The second electron miniband of an InGaAs-based superlattice with five layers in 20 nm

At zero in-plane momentum, an electron's envelope u(z) has H = −(d/dz) p (d/dz) + V, with p = (38.1/m) meV nm² for a relative mass m. These model layers repeat without end:

layer | material | d (nm) | V (meV) | m
1 | In0.52Al0.48As | 3 | 520 | 0.075
2 | In0.53Ga0.47As | 6 | 0 | 0.043
3 | In0.52Al0.48As | 2 | 520 | 0.075
4 | In0.53Ga0.47As | 6 | 0 | 0.043
5 | InP | 3 | 240 | 0.08

Enclose miniband 2 for all Bloch vectors, in meV.

All bounds are rounded outwards (lower ones down, upper ones up). Widths, gaps and percentages come from the printed bounds.

A free (Neumann) cut lets u jump, so it can only lower the levels. A hard (Dirichlet) one forces u = 0, and can only raise them. Neither leaves any dependence on the Bloch vector. Cutting all five interfaces leaves boxes with levels V + p(jπ/d)², from j = 0 if free and j = 1 if hard. Here p ≈ 508.0, 886.0, 508.0, 886.0, 476.3 and pπ²/d² ≈ 557.1, 242.9, 1253, 242.9, 522.3. Rounded outwards, the free levels start 0, 0, 240 and the hard ones 243, 243, 763.

Cutting through the middles of layers 1 and 3 leaves two wells.

between layers | lowest free levels ≥ | lowest hard levels ≤
1 and 3 | 86.2, 349.2 | 112.5, 465.0
3 and 1 | 76.0, 298.4 | 90.9, 350.4

Sorted, these put miniband 2 in [86.2, 112.5] and miniband 3 above 298.4, which proves a gap between them.

Each level is certified by a count. A layer's solution with end values u and w gives ⟨H − E⟩ = a(u² + w²) − 2buw, where q = √(|E − V|/p), a = pq cot qd and b = pq/sin qd (hyperbolic if E < V). Adding these forms gives an exact Schur complement, a cyclic matrix in which neighbouring interfaces couple by −b (the last by +b if u is antiperiodic). So the levels below E number Σ ⌊qd/π⌋, over layers with E > V, plus that matrix's negative pivots (Wittrick–Williams).

By Floquet theory the bottom of miniband 2 is the second antiperiodic level. At E = 101.6, with p and q unrounded in the later columns:

layer | E − V | q | qd | a | b
1 | −418.4 | 0.9075 | 2.723 | 465.026 | 60.845
2 | 101.6 | 0.3386 | 2.032 | −149.009 | 335.001
3 | −418.4 | 0.9075 | 1.815 | 486.140 | 154.224
4 | 101.6 | 0.3386 | 2.032 | −149.009 | 335.001
5 | −138.4 | 0.5391 | 1.617 | 277.785 | 106.074

From the interface before layer 1, the diagonal is 742.811, 316.017, 337.131, 337.131, 128.776 and the corner entry 106.074. These rounded entries have pivots 743, 311, −23.7, 1341, 0.21, of the same signs as the exact ones, so the count is 0 + 1 = 1 and the bottom is above 101.6.

The top of miniband 2 is the second periodic level. At E = 102.8:

layer | E − V | q | qd | a | b
1 | −417.2 | 0.9062 | 2.719 | 464.390 | 60.997
2 | 102.8 | 0.3406 | 2.044 | −154.414 | 339.012
3 | −417.2 | 0.9062 | 1.812 | 485.577 | 154.426
4 | 102.8 | 0.3406 | 2.044 | −154.414 | 339.012
5 | −137.2 | 0.5367 | 1.610 | 276.888 | 106.420

From the interface before layer 1, the diagonal is 741.278, 309.976, 331.163, 331.163, 122.474 and the corner entry −106.420. These rounded entries have pivots 741, 305, −45.7, 853, −0.85, of the same signs as the exact ones, so the count is 0 + 2 = 2 and the top is below 102.8.

Bisecting on the same count gives the levels for each choice of cut:

cut at | bottom ≥ | top ≤ | excess over the last row's width | time
every interface | 0 | 243 | 2.0×10⁴% | –
every barrier | 86.2 | 112.5 | 2110% | 0.3 s
middle of layer 1 only | 99.00 | 105.64 | 458% | 80 ms on average
middle of layer 2 only | 98 | 309 | 1.8×10⁴% | –
middle of layer 3 only | 89.4 | 108.1 | 1471% | –
middle of layer 4 only | 85 | 277 | 1.6×10⁴% | –
middle of layer 5 only | 100.58 | 105.47 | 311% | –
no cut | 101.60 | 102.79 | – | 69 ms

The free cut in layer 3 loses about 12 at the bottom. Adding γu² just after it and subtracting γu² just before it changes nothing in the uncut crystal, but makes the bound 98.79 at γ = −470, 101.60 at γ = −950 and 95.17 at γ = −1900 meV nm. These γ are chosen from the uncut crystal's edge state, as about half, once and twice its p(du/dz)/u ≈ −948 there.

With no cut, the bottom is also at most 101.61 and the top at least 102.78, so the width lies in [1.17, 1.19]. Miniband 1 ends in [80.30, 80.31], so the gap below lies in [21.29, 21.31]. Miniband 3 starts in [311.10, 311.11], so the gap above lies in [208.31, 208.33].